Using the spin of an open shell in a 2-RDM bound: 7 electrons in 6 orbitals of the vinoxy radical with its H4–C1–C2–O dihedral at 60°

The vinoxy radical (C₂H₃O, SMILES [CH2]C=O, with its heavy atoms numbered from the left), turned about its C1–C2 bond so that the dihedral H4–C1–C2–O is 60° (from 0°). Bond lengths in Å: C1–C2 1.41; C2–O 1.23. We keep 7 electrons in 6 localized ROHF/def2-SVP orbitals of the doublet, and freeze the other 16. Filled in the mean field: 1 = σ(C1–C2), 2 = π(C2–O), 3 = p(O). Half filled: 4 = p(C1). Empty: 5 = π*(C2–O), 6 = σ*(C1–C2).

H = Σ h_pq E_pq + ½ Σ (pq|rs)(E_pq E_rs − δ_qr E_ps), where E_pq = a_p†a_q + b_p†b_q, and a and b annihilate up and down electrons. Our bounds are for this finite model, defined by these rounded integrals, with h_pq = h_qp, (pq|rs) = (qp|rs) = (rs|pq) and all others zero. Repulsion integrals under 10 were replaced by their mean field. All energies are in millihartree.
h11 = −3412, h22 = −3186, h33 = −3242, h44 = −2335, h55 = −2773, h66 = −2265, h12 = 1, h13 = −82, h14 = 50, h16 = 153, h23 = 2, h24 = 70, h25 = 168, h34 = −35, h36 = −42, h45 = −149, h46 = 2, h56 = 1
(11|11) = 759, (11|22) = 359, (11|33) = 306, (11|44) = 482, (11|55) = 458, (11|66) = 668, (22|22) = 573, (22|33) = 578, (22|44) = 263, (22|55) = 513, (22|66) = 369, (33|33) = 755, (33|44) = 245, (33|55) = 480, (33|66) = 324, (44|44) = 523, (44|55) = 310, (44|66) = 469, (55|55) = 550, (55|66) = 464, (66|66) = 646
(12|12) = 12, (14|14) = 41, (15|15) = 25, (16|16) = 147, (23|23) = 26, (24|24) = 13, (25|25) = 148, (35|35) = 13, (36|36) = 16, (45|45) = 21, (46|46) = 27, (56|56) = 28
(11|13) = −17, (11|24) = 31, (11|25) = 94, (11|34) = −10, (11|36) = −36, (11|45) = −11, (22|13) = 13, (22|14) = −11, (22|16) = −66, (22|24) = −41, (22|25) = −86, (22|34) = 18, (22|36) = 30, (22|45) = 50, (33|13) = 16, (33|14) = −14, (33|16) = −47, (33|24) = −54, (33|25) = −153, (33|34) = 30, (33|36) = 63, (33|45) = 53, (44|13) = −15, (44|16) = 87, (44|24) = 28, (44|25) = 30, (44|34) = −11, (44|36) = −24, (44|45) = −49, (55|16) = −91, (55|24) = −15, (55|25) = 14, (55|45) = 39, (66|13) = −12, (66|16) = −11, (66|24) = 25, (66|25) = 86, (66|36) = −33, (66|45) = −13
(12|14) = 11, (12|15) = 15, (12|56) = −16, (13|16) = −14, (14|46) = 27, (14|56) = −14, (15|26) = −13, (15|56) = −23, (16|25) = −34, (16|45) = −34, (23|35) = −17, (24|25) = 35, (24|36) = −10, (24|45) = −10, (25|34) = −12, (25|36) = −35, (25|45) = −14, (26|56) = 13

How cheaply can we narrow the window on the energy E of the lowest doublet, and how much comes from its spin alone? The variational 2-RDM (two-electron reduced density matrix) lower bound, or bootstrap, is a semidefinite program. Its unknowns are the one- and two-body moments (expectation values), and it minimizes ⟨H⟩ under conditions that the true state meets. The moments that it finds, the minimizer, need not be those of any state. They can be taken real, and averaged over spin rotations. For an open shell, averaging over rotations makes the program smaller but the bound weaker. We start with the sum rules ⟨N⟩ = 7, ⟨E_pq N⟩ = 7⟨E_pq⟩ and ⟨S²⟩ = ¾, and with ⟨O†O⟩ ≥ 0 for every O that removes two electrons (the P condition), adds two (Q) or moves one (G). Our plan from the start is to take the state with Sz = S in place of the average over rotations. In the first step we compare that with some cheap conditions, and then we set a target for the gap. At each later step we try further conditions, going on to larger ones, up to a limit, if none gains much. We shortlist them by their results, and from that list keep the cheapest that meets the target, or else the cheapest that gains at least three quarters as much as the best.

For orbital 1, say, α1 = a1†a1, β1 = b1†b1, α1′ = 1 − α1, n1 = E11, m1 = 2 − n1, q1 = n1 − 1, S1 is its spin, and z1, s1 and d1 project on zero, single and double occupation. A configuration lists the number of electrons in each orbital. The upper bound comes from a trial state, here the lowest doublet eigenvector, at −13151.289. Its main configurations, with their weights rounded down, are 222100 95.4%, 202120 2.7%, 212110 0.43%, 022102 0.39%, 202210 0.28%, 211111 0.14%. Numbers are computed in floating point unless they are called proved. Proved bounds are rounded outwards. Unproved energies and gains can be off by 1 in their last digit, as we round them so that they add up. Working uses the printed numbers, an expectation value given without working uses the unrounded moments, and a 0 may be a small number rounded.

Step 1. P, Q and G give −13159.639, which leaves a gap of 8.350. We show a few of the moments, rounded, in units of 10⁻⁴. We mostly pick ones that differ a lot from the trial state's, or that a test below depends on.
moment | meaning | trial state | minimizer
d6 | σ*(C1–C2) doubly occupied | 42 | 71
z2 | π(C2–O) empty | 304 | 332
m2n5 | holes in π(C2–O) times electrons in π*(C2–O) | 1241 | 1397
S2·S4 | spin correlation of π(C2–O) and p(C1) | 8 | 88
S2·S6 | spin correlation of π(C2–O) and σ*(C1–C2) | 1 | 6
S4·S5 | spin correlation of p(C1) and π*(C2–O) | −33 | −97
E61² | a pair from σ(C1–C2) to σ*(C1–C2) | −1274 | −1494
Against the trial state, the minimizer changes the terms of H that move no electrons by +11.17. Among the others, it saves most on moving an electron from σ(C1–C2) to σ*(C1–C2) (−3.33), then a pair from σ(C1–C2) to σ*(C1–C2) (−3.23), then two electrons from π(C2–O) and p(O) to π*(C2–O) and σ*(C1–C2) (−2.83).

In this step we search separately for inequalities that involve the total spin, and reserve up to two numbered tests for them, even if other kinds of test promise more. To find the other numbered tests, we scan thousands of simple inequalities and equations at the minimizer, and pick a few that it breaks, favouring short ones with a large estimated gain. For contrast, we sometimes add one that it meets.

(1) While π(C2–O) holds one electron, the other orbitals have spin 0 or 1, to make ½ in all. Then S2·S = ½(S² + S2² − (S − S2)²) is ¾ or −¼. So S2·S ≤ ¾ s2.
⟨S2·S⟩ = ⟨¾ s2 + S1·S2 + S2·S3 + S2·S4 + S2·S5 + S2·S6⟩ = ¾(102) + (−9) + 0 + 88 + (−25) + 6 = 136.5
⟨¾ s2 − S2·S⟩ = ¾(102) − 136.5 = −60, which is impossible. The trial state gives 21.6. Mixing in 60/81.6 ≈ 74% of the trial state would repair it, so alone it can close at most that much of the gap.

(2) The spin of p(C1) can couple to π(C2–O) only while that holds one electron, and S2·S4 is −¾ in a singlet and ¼ in a triplet. So S2·S4 ≤ ¼ s2.
⟨¼ s2 − S2·S4⟩ = ¼(102) − 88 = −62.5, which is impossible. The trial state gives 14.7. So alone it can close at most 62.5/77.2 ≈ 81% of the gap.

(3) An odd number of electrons in π(C2–O), p(C1) and π*(C2–O) leaves a net spin. With Y = m2 − q4 − n5 and T = S2 − S4 − S5 − 2 S6, Y + 2Tz is odd, so its square is at least 1, and averaging over rotations gives 3Y² + 4T² ≥ 3.
⟨Y²⟩ = ⟨1 + m2 + n5 + 2 z2 − s4 + 2 d5 − 2 m2q4 − 2 m2n5 + 2 q4n5⟩ = 10000 + 766 + 783 + 2(332) − 9892 + 2(343) − 2(132) − 2(1397) + 2(76) = 101
⟨T²⟩ = ⟨¾ s2 + ¾ s4 + ¾ s5 + 3 s6 − 2 S2·S4 − 2 S2·S5 − 4 S2·S6 + 2 S4·S5 + 4 S4·S6 + 4 S5·S6⟩ = ¾(102) + ¾(9892) + ¾(98) + 3(27) − 2(88) − 2(−25) − 4(6) + 2(−97) + 4(−11) + 4(−11) = 7218
⟨3Y² + 4T² − 3⟩ = 3(101) + 4(7218) − 30000 = −825, which is impossible. The trial state gives 745. So alone it can close at most 825/1570 ≈ 53% of the gap.

Erdahl's T1 condition is ⟨O†O + OO†⟩ ≥ 0 for any sum O of products of three annihilators. The three-body terms cancel. T2 is like T1, but for products of a creator followed by two annihilators. Braces limit O to some orbitals. Three sets in braces give the orbitals for each of O's three factors. Doublet or quartet limits O to that spin. We can ask that a few orbitals have a positive reduced density matrix, with only the electron numbers and spins that the other orbitals can complete. Its higher moments are new unknowns, shared with any other condition on those orbitals.
A condition's cost is its number of Lagrange multipliers: one for an equation or inequality, and r(r + 1)/2 for each spin block with r rows, which makes 2034 for P, Q and G. Its least eigenvalue is that of its matrix at the current minimizer, in the moments' units, with a row for each distinct product of operators. Its gain is the rise in the bound when we add it and solve again. A density matrix has a row for each allowed state. Higher moments are chosen to make the least eigenvalue as large as possible, even where kept conditions share them.
Instead of averaging over rotations, we can take the member |ψ⟩ of the multiplet with Sz = S. Its up and down moments are then separate unknowns, the sum rules say that N↑ − 4, N↓ − 3 and S₊ = Σ a_p†b_p annihilate it, and each block has one change in Sz instead of one spin.
To search for good orbitals for a type of condition, we estimate the gains of many choices, solve with up to three of the most promising, and list the best. Other candidates may just take the orbitals of a numbered test. In all we solve with 16 conditions, and list 11.
condition | cost | least eigenvalue | gain
(2) alone | 1 | – | 0.144
(1) alone | 1 | – | 0.129
(3) alone | 1 | – | 0.091
(1) for every choice of orbitals | 6 | – | 0.129
density matrix of {2,4} | 15 | −37 | 0.191
T2 on {1,2,5}†{1,5}{3,6} | 378 | −35 | 1.804
T1 on {1,6}{1,3,6}{2,3,4,5,6} | 583 | −37 | 3.082
density matrix of {2,4,5,6} | 846 | −3.7 | 1.783
quartet T2 on {1,2,4,5,6} | 1275 | −54 | 2.824
quartet T2 on {1,2,3,4,5,6}†{1,4,5,6}{2,4,5,6} | 1830 | −54 | 3.093
P, Q and G for Sz = S | 5772 | – | 4.646
Taking Sz = S gains most in this table, but we put a low cap on the others' cost. Adding all of T1 instead would gain 5.550 at a cost of 2695. As planned, we take Sz = S from now on, and the gap falls to 3.704. We set a target of 0.4.

Step 2.
moment | meaning | trial state | minimizer
d6 | σ*(C1–C2) doubly occupied | 42 | 57
m3 | holes in p(O) | 27 | 76
m1n6 | holes in σ(C1–C2) times electrons in σ*(C1–C2) | 197 | 263
α3 − β3 | spin density of p(O) | 5 | 43
α4 − β4 | spin density of p(C1) | 9890 | 9824

(4) In a doublet, the spins of σ(C1–C2) and σ*(C1–C2) are correlated equally along every axis, since 3 S1z S6z − S1·S6 has spin 2, which can't couple ½ to ½.
⟨3 S1z S6z − S1·S6⟩ = ⟨−½ α1′α6 + ½ β1′α6 + ½ α1′β6 + a1†b6†b1a6 − ½ β1′β6⟩ = −½(69) + ½(66) + ½(59) + 3 − ½(69) = −3.5, which is impossible.

(5) This tests the amplitude for moving two electrons from p(O) and π*(C2–O) to π(C2–O) and σ*(C1–C2) with the T2 operators u = a6†a2b6, v = a6†b3a5 and w = a6†a1b5, writing (u,v) for ⟨u†v + vu†⟩.
(u,u) = ⟨α2α6′β6 + α2′α6β6′⟩ = ⟨β6 + α2′α6 − α2′β6 − α6β6⟩ = 71 + 11 − 20 − 57 = 5
(v,v) = ⟨β3α5α6′ + β3′α5′α6⟩ = ⟨α5 − β3′α5 + β3′α6 − α5α6⟩ = 396 − 39 + 28 − 31 = 354
(w,w) = ⟨α1β5α6′ + α1′β5′α6⟩ = ⟨β5 − α1′β5 + α1′α6 − β5α6⟩ = 349 − 30 + 69 − 35 = 353
(u,v) = ⟨−a2†b6†b3a5⟩ = 68
(u,w) = ⟨a2†b6†b5a1⟩ = 43
(v,w) = ⟨−a5†b3†b5a1⟩ = 7
For O = 10u − 2v − w, (O,O) = 100(5) + 4(354) + 353 − 40(68) − 20(43) + 4(7) = −1283, which is impossible. The trial state gives 1559. So alone it can close at most 1283/2842 ≈ 45% of the gap.

(6) X = α6 + β6 − β1′ takes integer values, so X(X − 1) ≥ 0.
⟨½X(X − 1)⟩ = ⟨β1′ − β1′α6 − β1′β6 + α6β6⟩ = 74 − 66 − 69 + 57 = −4, which is impossible. The trial state gives 2.3. So alone it can close at most 4/6.3 ≈ 63% of the gap.

T2′ extends T2 by letting each of its two squares add its own single annihilators, on any of the same orbitals, to O. Spin-resolved P, Q and G count only the part of O|ψ⟩ whose spin equals its Sz = M ≥ 0. With O′ = [S₊, O] and O″ = [S₊, O′], its squared norm is ⟨O†O⟩ − ⟨O′†O′⟩/(2M + 2) + ⟨O″†O″⟩/(2(2M + 2)(2M + 3)). The quadrupole sum rules say that all two-body operators of spin 2 have zero expectation in a doublet.
We solve with 18 conditions, and list 12. From a long list like this one we also drop some at random, but never the best of all.
condition | cost | least eigenvalue | gain
(5) alone | 1 | – | 0.062
(6) alone | 1 | – | 0.031
(5) with any coefficients | 6 | −13 | 0.064
(6) for every choice of orbitals | 30 | – | 0.031
quadrupole sum rules | 120 | – | 0.328
density matrix of {1,5,6} | 218 | – | 0.771
T1 on {1,6}{1,6}{2,4,5,6} | 318 | −17 | 0.642
spin-resolved Q | 786 | −14 | 0.208
spin-resolved P | 786 | −9.2 | 0.024
T2 on {2,3,4,5}†{1}{1,3,6} | 884 | −24 | 0.800
T2′ on {2,4,5}†{1}{1,3,6} | 1164 | −24 | 0.788
spin-resolved G | 3294 | −24 | 0.536
We keep the density matrix of {1,5,6}, and the gap falls to 2.933.

Step 3.
moment | meaning | trial state | minimizer
m3 | holes in p(O) | 27 | 78
m3n6 | holes in p(O) times electrons in σ*(C1–C2) | 21 | 73
α3 − β3 | spin density of p(O) | 5 | 46
α4 − β4 | spin density of p(C1) | 9890 | 9824
E61² | a pair from σ(C1–C2) to σ*(C1–C2) | −1274 | −1380

(7) X = β1′ + β3′ − β6 takes integer values, so X(X − 1) ≥ 0.
⟨½X(X − 1)⟩ = ⟨β6 + β1′β3′ − β1′β6 − β3′β6⟩ = 70 + 24 − 66 − 35 = −7, which is impossible. The trial state gives 1.9. So alone it can close at most 7/8.9 ≈ 79% of the gap.

(8) The spin of σ*(C1–C2) can't pair fully with σ(C1–C2) and p(O) at once. They have spin j ≤ 1, and its product with a spin ½ is at least −(j + 1)/2. So S6·(S1 + S3) ≥ −s6.
⟨s6 + S1·S6 + S3·S6⟩ = 39 + (−8) + (−15) = 16, so it holds. The trial state gives 31.

(9) In a doublet, the spins of π(C2–O) and p(O) are correlated equally along every axis, since S2·S3 − 3 S2z S3z has spin 2, which can't couple ½ to ½.
⟨S2·S3 − 3 S2z S3z⟩ = ⟨−½ α2′α3′ + ½ β2′α3′ + ½ α2′β3′ − a2†b3†b2a3 − ½ β2′β3′⟩ = −½(5) + ½(5) + ½(11) − 0 − ½(22) = −5.5, which is impossible.

We solve with 17 conditions, and list 12.
condition | cost | least eigenvalue | gain
(7) alone | 1 | – | 0.021
(7) for every choice of orbitals | 20 | – | 0.021
quadrupole sum rules | 120 | – | 0.285
density matrix of {1,4,6} | 218 | – | 0.262
T2′ on {2,5}†{1,6}{1,6} | 348 | −11 | 0.182
T1 on {1,2,5,6} | 620 | −13 | 0.295
spin-resolved Q | 786 | −9.1 | 0.159
spin-resolved P | 786 | −14 | 0.074
T2 on {2,3,4,5}†{1}{1,3,6} | 884 | −21 | 0.461
T1 on {1,6}{2,4,5}{2,4,5,6} | 1422 | −24 | 0.641
T2 on {2,4,5}†{1,3,6}{1,3,6} | 1422 | −29 | 0.702
spin-resolved G | 3294 | −17 | 0.484
The last addition has raised the gain of spin-resolved P from 0.024 to 0.074. We keep T2 on {2,4,5}†{1,3,6}{1,3,6}, and the gap falls to 2.231.

Step 4.
moment | meaning | trial state | minimizer
m3 | holes in p(O) | 27 | 66
α3 − β3 | spin density of p(O) | 5 | 37
α4 − β4 | spin density of p(C1) | 9890 | 9835
E41E64 | electrons from σ(C1–C2) to p(C1) and from p(C1) to σ*(C1–C2) | −473 | −542
E52E63 | electrons from π(C2–O) to π*(C2–O) and from p(O) to σ*(C1–C2) | 729 | 854
Against the trial state, the minimizer changes the terms of H that move no electrons by +3.56. Among the others, it saves most on moving two electrons from π(C2–O) and p(O) to π*(C2–O) and σ*(C1–C2) (−0.88), then a pair from σ(C1–C2) to π*(C2–O) (−0.75), then a pair from σ(C1–C2) to σ*(C1–C2) (−0.71).

(10) This tests the amplitude for moving a pair from σ(C1–C2) to σ*(C1–C2) with the T2 operators u = a1†b1b6, v = a1†b3b6, w = a4†b1b4 and x = a6†b1b3.
(u,u) = ⟨α1′β1β6 + α1β1′β6′⟩ = ⟨β1′ − α1′β1′ + α1′β6 − β1′β6⟩ = 12
(v,v) = ⟨α1′β3β6 + α1β3′β6′⟩ = ⟨β3′ − α1′β3′ + α1′β6 − β3′β6⟩ = 45
(w,w) = ⟨β1α4′β4 + β1′α4β4′⟩ = ⟨β4 + β1′α4 − β1′β4 − α4β4⟩ = 62
(x,x) = ⟨β1β3α6′ + β1′β3′α6⟩ = ⟨1 − β1′ − β3′ − α6 + β1′β3′ + β1′α6 + β3′α6⟩ = 9905
(u,v) = ⟨−b3†b1 + b3†b1α1′ + b3†b1β6⟩ = −5
(u,w) = ⟨−a4†b6†b4a1⟩ = 27
(u,x) = ⟨−a6†b6†b3a1⟩ = −69
(v,w) = 0
(v,x) = ⟨a6†b6†b1a1⟩ = −661
(w,x) = ⟨−a6†b4†b3a4⟩ = −27
For O = 15u + 14v − 6w + x, (O,O) = 225(12) + 196(45) + 36(62) + 9905 + 420(−5) − 180(27) + 30(−69) − 168(0) + 28(−661) − 12(−27) = −3557, which is impossible. The trial state gives 1973. So alone it can close at most 3557/5530 ≈ 64% of the gap.

We solve with 25 conditions, and list 12.
condition | cost | least eigenvalue | gain
(10) alone | 1 | – | 0.027
quadrupole sum rules | 120 | – | 0.135
spin-resolved Q | 786 | −7.3 | 0.111
spin-resolved P | 786 | −5.7 | 0.026
T2 on {1,3,6}†{1,6}{1,3,6} | 1212 | −12 | 0.077
T2′ on {1,3,6}†{1,3}{1,6} | 1422 | −13 | 0.064
T1 on {1,6}{2,4,5}{2,4,5,6} | 1422 | −10 | 0.332
T1 on {1,6}{1,2,4,6}{1,4,5,6} | 1496 | −10 | 0.383
T2′ on {1,3,6} | 1896 | −15 | 0.086
T1 on {1,2,4,5,6} | 2660 | −14 | 0.687
spin-resolved G | 3294 | −10 | 0.328
T2′ on {1,3,4,5}†{1,4,6}{1,4,6} | 3578 | −9.6 | 0.069
We keep T1 on {1,2,4,5,6}, and the gap falls to 1.544.

Step 5. The unit is now 10⁻⁵.
moment | meaning | trial state | minimizer
m3 | holes in p(O) | 268 | 627
m1m3 | holes in σ(C1–C2) times holes in p(O) | 5 | 484
α3 − β3 | spin density of p(O) | 47 | 325
α4 − β4 | spin density of p(C1) | 98901 | 98503
E52E63 | electrons from π(C2–O) to π*(C2–O) and from p(O) to σ*(C1–C2) | 7293 | 8578

(11) In a doublet, the spins of π*(C2–O) and σ*(C1–C2) are correlated equally along every axis, since S5·S6 − 3 S5z S6z has spin 2, which can't couple ½ to ½.
⟨S5·S6 − 3 S5z S6z⟩ = ⟨−½ α5α6 + ½ β5α6 + ½ α5β6 − a5†b6†b5a6 − ½ β5β6⟩ = −½(202) + ½(198) + ½(230) − 50 − ½(160) = −17, which is impossible.

We solve with 16 conditions, and list 11.
condition | cost | least eigenvalue | gain
quadrupole sum rules | 120 | – | 0.106
density matrix of {1,3,6} | 218 | – | 0.138
spin-resolved P | 786 | −50 | 0.009
spin-resolved Q | 786 | −34 | 0.053
T1 on {1,3}{1,6}{3,4,5,6} | 926 | −58 | 0.054
T2 on {1,3,6}†{1,3}{1,6} | 1020 | −53 | 0.013
T1 on {1,6}{1,2,4,6}{1,4,5,6} | 1496 | 0 | 0.000
T2′ on {1,3,6} | 1896 | −81 | 0.035
spin-resolved G | 3294 | −81 | 0.139
T2 on {1,2,3,4,5,6}†{1,3,6}{1,3,6} | 5598 | −84 | 0.065
all of T1 | 8610 | −145 | 0.746
The last addition has cut the gain of T1 on {1,6}{1,2,4,6}{1,4,5,6} from 0.383 to 0.000. We keep all of T1, and the gap falls to 0.798.

Step 6.
moment | meaning | trial state | minimizer
m3 | holes in p(O) | 268 | 475
α3 − β3 | spin density of p(O) | 47 | 189
α4 − β4 | spin density of p(C1) | 98901 | 98601
S3·S4 | spin correlation of p(O) and p(C1) | −6 | −87
E62E53 | electrons from π(C2–O) to σ*(C1–C2) and from p(O) to π*(C2–O) | −4110 | −4666

(12) In a doublet, the spins of σ(C1–C2) and π(C2–O) are correlated equally along every axis, since S1·S2 − 3 S1z S2z has spin 2, which can't couple ½ to ½.
⟨S1·S2 − 3 S1z S2z⟩ = ⟨−½ α1′α2′ + ½ β1′α2′ + ½ α1′β2′ − a1†b2†b1a2 − ½ β1′β2′⟩ = −½(44) + ½(146) + ½(140) − 67 − ½(128) = −10, which is impossible.

We solve with 10 conditions, and list 9.
condition | cost | least eigenvalue | gain
quadrupole sum rules | 120 | – | 0.085
spin-resolved Q | 786 | −13 | 0.021
spin-resolved P | 786 | −1.8 | 0.003
density matrices of {1,2,3}, {1,2,4}, {1,2,5} and {1,2,6} | 872 | – | 0.000
spin-resolved G | 3294 | −25 | 0.052
T2 on {1,2,4,5}†{1,6}{1,3,5,6} | 5112 | −24 | 0.072
T2′ on {1,2,3,4,5,6}†{1,3,6}{1,3,6} | 7482 | −2.6 | 0.005
T2 on {1,2,4,5,6}†{4,5,6}{1,2,4,6} | 23240 | −13 | 0.018
T2 on {1,2,3,4,5,6}†{1,2,5,6}{1,2,4,5,6} | 45480 | −90 | 0.359
We keep T2 on {1,2,3,4,5,6}†{1,2,5,6}{1,2,4,5,6}, and the gap falls to 0.439.

We stop here, at our limit of six steps.

The bound falls short of the target. All three spin-resolved conditions and the quadrupole sum rules, in place of our additions, would leave 2.832. Leaving out each addition in turn would lose 0.000, 0.000, 0.000, 0.220 and 0.359. For comparison, P, Q and G for Sz = S would leave 0.859 with all of T1 at a cost of 8610, or 0.031 with all of T2′ at a cost of 109632.

For the conditions that we kept, the Lagrange multipliers write H as a constant plus terms with nonnegative expectation values (a sum-of-squares certificate, too long to print). Rounding them and the trial state, checking in exact arithmetic and rounding the result outwards proves −13151.729 ≤ E ≤ −13151.288.
Evaluating the certificate in the trial state shows where the remaining gap is, rounded so as to add up: 0.011 in P, 0.052 in Q, 0.132 in G, 0.108 in all of T1 and 0.136 in T2 on {1,2,3,4,5,6}†{1,2,5,6}{1,2,4,5,6}. The other conditions have under 0.001 each.